Extended Bose–Hubbard model on the star lattice at fixed chemical potential: moment bootstrap

Each site of the infinite star lattice (the 3.12.12 tiling, whose triangles are joined by link bonds) holds any number of bosons, n = b†b. A site has 2 triangle bonds and 1 link bond.
H = −Σ_triangle (b_i†b_j + h.c.) − ½ Σ_link (b_i†b_j + h.c.) + ½ Σ_triangle n_i n_j + ¼ Σ_link n_i n_j + (3/2) Σ n_i(n_i − 1) − ½ Σ n_i.
Bound e, the lowest energy per site over all particle numbers.

Bounds and proved ranges are rounded outwards (lower ends down, upper ends up). Gaps come from the rounded bounds.

For a first lower bound, dropping (b_i − b_j)†(b_i − b_j) ≥ 0 and n_i n_j ≥ 0 from every bond leaves (3/2)n(n − 1) − 3n on each site. For n = 0, 1, 2, … this convex function starts 0, −3, −3, 0, so e ≥ −3.

Trial states give the upper bounds −1.337 from a mean-field product with ⟨n⟩ = 0.86 and |⟨b⟩| = 0.88; −1.472 from a product of clusters of 3 sites.

The bootstrap works with the moments of a large periodic lattice's ground state, which stays a ground state when averaged over the space group, complex conjugation and the global phase. Let 1 be a neighbour of site 0 across a triangle bond and 2 be a neighbour across a link bond, and average over the choices. Then
e = −½⟨n⟩ + (3/2)⟨b†²b²⟩ − 2⟨b₀†b₁⟩ − ½⟨b₀†b₂⟩ + ½⟨n₀n₁⟩ + (1/8)⟨n₀n₂⟩.
Minimizing this under constraints that the ground state obeys gives a lower bound. For any operators O, the matrix ⟨O†O′⟩ is positive (positivity), and ⟨[H, O]⟩ = 0 (stationarity). As no O can lower the energy, the matrix G(O, O′) = ½⟨O†[H, O′] + O′†[H, O]⟩ is positive too (stability). For example,
G(b, b) = ½⟨n⟩ − 3⟨b†²b²⟩ + 2⟨b₀†b₁⟩ + ½⟨b₀†b₂⟩ − ⟨n₀n₁⟩ − ¼⟨n₀n₂⟩
G(b†, b†) = −1/2 + (27/4)⟨n⟩ + 3⟨b†²b²⟩ − 2⟨b₀†b₁⟩ − ½⟨b₀†b₂⟩ + ⟨n₀n₁⟩ + ¼⟨n₀n₂⟩
G(n, n) = 2⟨b₀†b₁⟩ + ½⟨b₀†b₂⟩
G(b², b²) = −2⟨b†²b²⟩ − 6⟨b†³b³⟩ + 4⟨b₀†²b₀b₁⟩ + ⟨b₀†²b₀b₂⟩ − 2⟨b₀†²b₁†b₀²b₁⟩ − ½⟨b₀†²b₂†b₀²b₂⟩
G(b†b², b†b²) = −(5/2)⟨b†²b²⟩ − (17/2)⟨b†³b³⟩ − 3⟨b†⁴b⁴⟩ + 4⟨b₀†²b₀b₁⟩ + ⟨b₀†²b₀b₂⟩ − ⟨b₀†²b₁†b₀²b₁⟩ − ¼⟨b₀†²b₂†b₀²b₂⟩ + 2⟨b₀†³b₀²b₁⟩ + ½⟨b₀†³b₀²b₂⟩ − ⟨b₀†³b₁†b₀³b₁⟩ − ¼⟨b₀†³b₂†b₀³b₂⟩
G(b†², b†²) = 4 + 49⟨n⟩ + 38⟨b†²b²⟩ + 6⟨b†³b³⟩ − 8⟨b₀†b₁⟩ − 2⟨b₀†b₂⟩ + 8⟨n₀n₁⟩ + 2⟨n₀n₂⟩ − 4⟨b₀†²b₀b₁⟩ − ⟨b₀†²b₀b₂⟩ + 2⟨b₀†²b₁†b₀²b₁⟩ + ½⟨b₀†²b₂†b₀²b₂⟩
G(b, b†b²) = −(5/2)⟨b†²b²⟩ − 3⟨b†³b³⟩ + 2⟨b₀†²b₀b₁⟩ + ½⟨b₀†²b₀b₂⟩ − ⟨b₀†²b₁†b₀²b₁⟩ − ¼⟨b₀†²b₂†b₀²b₂⟩

The first rung is positivity for the operators 1, b₀², b₀³, and b, b† and n on site 0 and its 3 neighbours. Later rungs add stationarity and stability, which grow with the moments in use, and these groups of operators with their adjoints (not counting any that the first rung has):
hops (6 operators): b_i†b_j, n_j on bonds at site 0
far (36 operators): b within four steps
two-step (14 operators): b_i†b_k for two-step paths that contain site 0, other than the hops
cubics (32 operators): b_i, n_i b_i, n_i b_j, b_i†b_j² on the hops' bonds
pairs (13 operators): b_i², b_i b_j there
quartics (19 operators): b_i†²b_i², b_i†²b_i b_j, n_i n_j there
integers: ⟨O†(n₀ − m)(n₀ − m − 1)O′⟩ is positive, for m = 0…3 and O of degree 2 or less
Each dual certificate is checked in interval arithmetic. Its residual is controlled by a priori bounds ⟨b†ᵏbᵏ⟩ ≤ 2.0, 2.0, 2.4, 3.3, … for k = 1, 2, …, which follow from G(bᵏ, bᵏ) ≥ 0.

Each row keeps the earlier constraints. Where there was a choice, the first column shows the gap that each candidate would leave, and the best was taken. Gaps to −1.472 are relative to the size of the best trial state's hopping energy, which is 2.04.
gap if added | added | moments | largest matrix | e ≥ | gap | seconds (other candidates excluded)
– | first rung | 9 | 5 | −2.383 | 45% | 0.03
– | stationarity and stability | 24 | 5 | −2.383 | 45% | 0.03
hops 11%, far 45%, two-step 17%, cubics 12%, pairs 45%, quartics 44%, integers 44% | hops | 77 | 11 | −1.689 | 11% | 0.05
far 11%, two-step 8.4%, cubics 7.9%, pairs 8.8%, quartics 7.5%, integers 11% | quartics | 166 | 30 | −1.625 | 7.5% | 0.1
far 7.5%, two-step 5.6%, cubics 6.9%, pairs 7.4%, integers 7.3% | two-step | 214 | 44 | −1.586 | 5.6% | 0.1
far 5.5%, cubics 5.0%, pairs 5.2%, integers 5.4% | cubics | 426 | 44 | −1.573 | 5.0% | 0.5
far 3.9%, pairs 4.9%, integers 4.9% | far | 1254 | 44 | −1.551 | 3.9% | 3
pairs 3.8%, integers 3.8% | integers | 1258 | 44 | −1.550 | 3.8% | 4
– | pairs | 1259 | 44 | −1.549 | 3.8% | 4
The last rung has 124 stationarity equations. Its gap is 6.2% without stability, 5.0% without cubics, 4.9% without far, 4.9% without two-step, 4.7% without hops, 4.6% without quartics and still 3.8% without any one of stationarity, integers or pairs.

Some optimal moments of the first and last rungs follow. They are uncertified, and quantities at an optimum use their unrounded values. Extremizing a moment on the last rung, with the energy held below the best trial state's, proves a range for it. A dash marks a first-rung moment that isn't in e.
moment | first rung | last rung | proved range
⟨n⟩ | 1.06 | 0.91 | 0.77 to 1.02
⟨b†²b²⟩ | 0.06 | 0.38 | 0.24 to 0.51
⟨b₀†b₁⟩ | 1.06 | 0.86 | 0.73 to 0.96
⟨b₀†b₂⟩ | 1.06 | 0.76 | 0.46 to 0.87
⟨n₀n₁⟩ | 1.12 | 0.66 | 0.44 to 0.86
⟨b†³b³⟩ | – | 0.072 | 0.017 to 0.116
At the last optimum, G(b, b†b²)² ≤ G(b, b) G(b†b², b†b²) reads 0.215² ≤ 0.553 × 0.852. The bounds leave open whether the density is exactly 1. Maximizing e under the same constraints, with no trial state, gives e ≤ −0.802. In all, −1.549 ≤ e ≤ −1.472. Fitted to the last rung's moments, the operator A ≈ b₀ + 0.5n₀b₀ − 0.53 Σ_triangle b_j − 0.21 Σ_link b_j + 0.023n₀ Σ_triangle b_j − 0.0052n₀ Σ_link b_j − 0.067 Σ_triangle n_j b_j + 0.039 Σ_link n_j b_j has ⟨A†A⟩ = 0.0012 before rounding, against 0.91 for its first term alone, so its square is a nearly tight constraint.

With stationarity, stability, hops, quartics and two-step added, at other chemical potentials:
coefficient of Σ n | e ≥ | trial state's e | ⟨n⟩
1 | −0.505 | −0.422 | 0.32 to 0.67
1/4 | −0.975 | −0.874 | 0.49 to 0.86
−5/4 | −2.34 | −2.21 | 0.86 to 1.24
−2 | −3.23 | −3.09 | 1.05 to 1.42